An organic radical with 14 nuclei, in a field

An electron spin 1/2 has H = 100 Sᶻ + Σ A S·I (model values, MHz) with 1 × ³¹P (I = 1/2, A = 60), 3 × ¹⁹F (I = 1/2, A = 24), 3 × ¹H (I = 1/2, A = 15), 4 × ¹⁹F (I = 1/2, A = 12) and 3 × ¹H (I = 1/2, A = 6). Bound the lowest energy E at M = Sᶻ + Σ Iᶻ = −7/2, 1/2 and 11/2.

Bounds are rounded outwards (lower ones down, upper ones up), and the pieces' minima and the coefficients in Hψ/ψ are rounded down. Gains and percentages come from the printed bounds.

A star of bonds has no sign problem, so by Perron–Frobenius each group's total spin K is maximal in the lowest state, K = (1/2, 3/2, 3/2, 2, 3/2). Give each a piece A S·K + βSᶻ − μm, with m = Sᶻ + Kᶻ. These sum to H − μM if Σβ = 100 + 4μ, and then E ≥ μM + the sum of their minima. Their lower Breit–Rabi levels are −A/4 − μm − ½√(A²(K+½)² + 2Aβm + β²), or AK/2 ± β/2 − μm in the stretched states m = ±(K+½). With μ = 0, β = (61, 18, 11, 6, 4) gives E ≥ −57.782 − 35.547 − 22.128 − 19.971 − 8.712 = −144.14 at every M.

Barta's bound is E ≥ min Hψ/ψ for any ψ > 0, with the off-diagonal elements made negative. View a group as 2K qubits with n up, and take ψ = Π zⁿ. To the diagonal energy, flip-flops add −Σ|A|z(2K − n)/2 with the electron up, and −Σ|A|n/(2z) with it down.

M = −7/2. The basis state Sᶻ = −1/2, Kᶻ = (1/2, 3/2, −3/2, −2, −3/2) gives E ≤ −(100 + 60×1/2 + 24×3/2 − 15×3/2 − 12×2 − 6×3/2)/2 = −55.25. With μ = −5 the minima are:
  A = 60, β = 10, at m = 0: −15 − ½√(60² + 10²) ≥ −45.414
  A = 24, β = 20, at m = 0: −6 − ½√(48² + 20²) ≥ −32.000
  A = 15, β = 20, at m = −1: −3.75 − 5 − ½√(30² − 600 + 20²) ≥ −21.979
  A = 12, β = 22, at m = −3/2: −3 − 7.5 − ½√(30² − 792 + 22²) ≥ −22.666
  A = 6, β = 8, at m = −1: −1.5 − 5 − ½√(12² − 96 + 8²) ≥ −11.792
So E ≥ −45.414 − 32.000 − 21.979 − 22.666 − 11.792 + 17.5 = −116.351. With z = (1.4, 1.2, 0.52, 0.38, 1), Hψ/ψ is at least:
  electron up, Σn = 3: −125.77 + 72n₁ + 26.4n₂ + 11.4n₃ + 8.28n₄ + 6n₅, least at (0, 0, 0, 0, 3): −107.77
  electron down, Σn = 4: 10.75 − 51.429n₁ − 22n₂ − 21.924n₃ − 21.79n₄ − 6n₅, least at (1, 3, 0, 0, 0): −106.679
So E ≥ −107.77 by Barta. Diagonalizing 82 states certifies [−78.081, −78.080], with ⟨Kᶻ⟩ ≈ (0.21, 0.04, −0.73, −1.36, −1.40).

M = 1/2. The basis state Sᶻ = −1/2, Kᶻ = (1/2, 3/2, 3/2, −1, −3/2) gives E ≤ −(100 + 60×1/2 + 24×3/2 + 15×3/2 − 12×1 − 6×3/2)/2 = −83.75. With μ = −3 the minima are:
  A = 60, β = 31.6, at m = 0: −15 − ½√(60² + 31.6²) ≥ −48.907
  A = 24, β = 13.2, at m = 1: −6 + 3 − ½√(48² + 633.6 + 13.2²) ≥ −30.892
  A = 15, β = 14.5, at m = 0: −3.75 − ½√(30² + 14.5²) ≥ −20.411
  A = 12, β = 17.2, at m = −1/2: −3 − 1.5 − ½√(30² − 206.4 + 17.2²) ≥ −20.228
  A = 6, β = 11.5, at m = −1: −1.5 − 3 − ½√(12² − 138 + 11.5²) ≥ −10.379
So E ≥ −48.907 − 30.892 − 20.411 − 20.228 − 10.379 − 1.5 = −132.317. With z = (1.7, 1.7, 1.9, 2.6, 1), Hψ/ψ is at least:
  electron up, Σn = 7: −237.1 + 81n₁ + 32.4n₂ + 21.75n₃ + 21.6n₄ + 6n₅, least at (0, 0, 0, 4, 3): −132.7
  electron down, Σn = 8: 10.75 − 47.648n₁ − 19.059n₂ − 11.448n₃ − 8.308n₄ − 6n₅, least at (1, 3, 3, 1, 0): −136.727
So E ≥ −136.727 by Barta. Diagonalizing 193 states certifies [−99.118, −99.117], with ⟨Kᶻ⟩ ≈ (0.38, 1.00, 0.59, 0.15, −1.24).

M = 11/2. The basis state Sᶻ = −1/2, Kᶻ = (1/2, 3/2, 3/2, 2, 1/2) gives E ≤ −(100 + 60×1/2 + 24×3/2 + 15×3/2 + 12×2 + 6×1/2)/2 = −107.75. With μ = −1 the minima are:
  A = 60, β = 59, at m = 0: −15 − ½√(60² + 59²) ≥ −57.075
  A = 24, β = 16, at m = 1: −6 + 1 − ½√(48² + 768 + 16²) ≥ −33.845
  A = 15, β = 10, at m = 1: −3.75 + 1 − ½√(30² + 300 + 10²) ≥ −20.778
  A = 12, β = 6, at m = 3/2: −3 + 1.5 − ½√(30² + 216 + 6²) ≥ −18.471
  A = 6, β = 5, at m = 1: −1.5 + 1 − ½√(12² + 60 + 5²) ≥ −8.067
So E ≥ −57.075 − 33.845 − 20.778 − 18.471 − 8.067 − 5.5 = −143.736. With z = (3.4, 7.63, 12.8, 16.3, 33.5), Hψ/ψ is at least:
  electron up, Σn = 12: −1368.13 + 132n₁ + 103.56n₂ + 103.5n₃ + 103.8n₄ + 103.5n₅, least at (0, 3, 3, 3, 3): −125.05
  electron down, Σn = 13: 10.75 − 38.824n₁ − 13.573n₂ − 8.086n₃ − 6.369n₄ − 3.09n₅, least at (1, 3, 3, 4, 2): −124.707
So E ≥ −125.05 by Barta. Diagonalizing 19 states certifies [−116.3043, −116.3042], with ⟨Kᶻ⟩ ≈ (0.47, 1.47, 1.46, 1.93, 0.62).

Each bound's distance from the upper end of E's enclosure, relative to that end's gain below the basis state. The last two bounds optimize a log ψ that is quadratic in the n's:
M | gain | pieces | Barta | quadratic, lower | quadratic, upper
−7/2 | 22.83 | 168% | 130% | −79.10 (4.5%) | −78.052 (0.12%)
1/2 | 15.367 | 216% | 245% | −100.95 (12%) | −99.053 (0.42%)
11/2 | 8.5542 | 321% | 102% | −116.3043 (<0.01%) | −116.3042 (<0.01%)